Gap of a deformed AKLT model on a decorated snub square lattice

Put a spin 5/2 on each vertex of degree 5 of the snub square lattice (the hubs), and 2 spins 1 along each edge. Ω is the valence-bond state with one spin-½ singlet on each bond, and with its amplitudes multiplied by √6/2 for each spin 1 in the state Sᶻ = 0. H sums, over neighbouring pairs, the projector on their states that never occur in Ω, which is its unique ground state. Bound the gap Δ on all large tori.

All bounds and ranges are rounded outwards (lower limits down, upper ones up). The percentage width comes from the printed bounds.

A star is a hub with ℓ sites on each leg. Its zero-energy states are labelled by a free spin ½ at the end of each leg. Their Gram matrix is the hub's symmetrizer, with each site multiplying its leg's σᶻ by −1/7 and σˣ, σʸ by −3/7. Normalized to mean 1, it has the eigenvalues
ℓ = 1: 0.7606 (×10), 4576/5145 (×8), 7696/7203 (×2), 1.072 (×8), 1.509 (×2), 1.772 (×2)
ℓ = 2: 0.9554 (×10), 0.9778 (×8), 1.001 (×2), 1.021 (×8), 1.090 (×2), 1.136 (×2)

Neighbouring stars share 2ℓ − 2 sites. Let δ be the cosine of the least nonzero angle between their zero-energy spaces, which such Gram matrices determine. The projectors P on the stars' excited states obey {P,P′} ≥ −δ(P + P′), and other pairs commute. So ΣP has a gap of at least 1 − 5δ:
ℓ | shared sites b | (3/7)ᵇ, for comparison | δ ≤ | 1 − 5δ ≥ | seconds, including any work on the star's gap below
2 | 2 | 0.184 | 0.189 | 0.055 | 2

The star with ℓ = 1 can be diagonalized. Its lowest sectors:
Sᶻ | states | zero modes | next level ≥
1/2 | 216 | 10 | 0.0583
3/2 | 191 | 5 | 0.0717
5/2 | 147 | 1 | 0.1101
7/2 | 96 | 0 | 0.2043
9/2 | 51 | 0 | 0.7609
Longer legs are glued on one at a time, each sharing one site with the star. Parts with gaps e and e′, whose zero-energy spaces meet at cosine d, have a joint gap of at least [e + e′ − √((e − e′)² + 4ee′d²)]/2. A star's terms add up to at least eP, and no bond lies in more than two stars, so H ≥ (e/2)ΣP.
For ℓ = 2, a leg has e′ ≥ 0.9999. The steps have d ≤ 0.571, 0.556, 0.532, 0.507, 0.481 and leave e ≥ 0.0385, 0.0262, 0.0186, 0.0137, 0.0104. So Δ ≥ 0.0104 × 0.055/2 ≥ 0.000286.

Upper bound. Act on Ω with Σ(−1)ⁱuᵢOᵢ over the spins 1 of one edge, which by symmetry gives a state orthogonal to it. On that edge and its two hubs, Ω is an unknown mixture within 25 zero-energy states, so the trial energy lies between the extreme eigenvalues of a problem of that size:
O | u | trial energy
Sᶻ | 1, 1 | 0.425 to 0.795
Sᶻ | 1, −1 | 0.301 to 1.001
S⁺ | 1, 1 | 0.26 to 0.706

So the model is gapped, with 0.000286 ≤ Δ ≤ 0.706, a width of 99.96% of the upper bound.